Bound states of a waveguide dead end with one lead

· A B C ·
· D · E F
G H · · ·
↓ · · · ·

The lettered columns are 3, 2, 3, 2 and 2 wide, and the rows, from the top, 3, 2 and 2 high. The arrow continues its row or column to infinity. With hard walls, bound the eigenvalues λₙ of −∇² below the continuum.

Bounds are rounded outwards (lower ones down, upper ones up).

The lead is 3 wide, so the continuum's edge is π²/9 = 1.096623. Cutting off the lead and separating these pieces, with Neumann conditions on all sides that aren't entirely wall, can only lower any level that lies below the edge:

piece | size | hard on | levels/π²
A | 2×3 | left, top | (1/4)² + (1/6)² = 13/144; too high: (1/4)² + (1/2)² = 5/16
B | 3×3 | bottom, top | too high: 0 + (1/3)² = 1/9
C | 2×3 | right, top | (1/4)² + (1/6)² = 13/144; too high: (1/4)² + (1/2)² = 5/16
D | 2×2 | left, right | too high: (1/2)² + 0 = 1/4
EF | 4×2 | left, right, bottom | too high: (1/4)² + (1/4)² = 1/8
G | 3×2 | left, top | (1/6)² + (1/4)² = 13/144; too high: (1/2)² + (1/4)² = 5/16
H | 2×2 | right, bottom | too high: (1/4)² + (1/4)² = 1/8

With three values below 1/9, at most three levels lie there. Hard walls around ABC give 58/441, too high to show binding.

Hersch's method gives each shared border its own number p, and adds p∫ψ² over that border to the energy on one side and −p∫ψ² on the other, which changes nothing in total. Each rectangle then separates into intervals with these Robin coefficients at their ends (∞ at walls, 0 at leads), and the lettered part's energy is at least the lowest rectangle's level. The table gives each interval's two coefficients and its ground state, with rounded constants and coordinates measured within the rectangle, and adds up the exact levels, each rounded down.

cell | x ends: ground state | y ends: ground state | level ≥
A | (∞, −0.1): sin(0.716x) | (1, ∞): sin(0.819(3−y)) | 0.512 + 0.670 = 1.182
B | (0.1, 0): cos(0.174(3−x)) | (∞, ∞): sin(πy/3) | 0.030 + 1.096 = 1.126
C | (0, ∞): cos(πx/4) | (0.6, ∞): sin(0.749(3−y)) | 0.616 + 0.560 = 1.176
D | (∞, ∞): sin(πx/2) | (−0.8, −1): cosh(1.13y − 0.88) | 2.467 − 1.284 = 1.183
E | (∞, 1.1): sin(1.16x) | (∞, −0.6): sinh(0.395y) | 1.354 − 0.157 = 1.197
F | (−1.1, ∞): sinh(1.07(2−x)) | (∞, ∞): sin(πy/2) | −1.145 + 2.467 = 1.322
G | (∞, 0.5): sin(0.725x) | (0, ∞): cos(πy/4) | 0.525 + 0.616 = 1.141
H | (−0.5, ∞): (2−x) | (∞, 0.8): sin(1.10y) | 1.209

The lowest is 1.126, which clears the edge.

Cut each lead off. A hard wall at the cut raises the levels. A Robin wall with the coefficient κ = √(t − ε), where t is that lead's threshold, can only lower any level that lies below the energy ε. With ε at the edge, finite elements (Lehmann–Goerisch from below, Ritz from above) bracket the count:

lead kept, in widths | Robin levels ≥ | hard levels ≤ | count | time
0 | 1.225 | 1.227 | 0 | 0.3 s
1/2 | 1.222 | 1.227 | 0 | 0.4 s
3/2 | 1.140 | 1.227 | 0 | 0.3 s

So no level lies below the edge.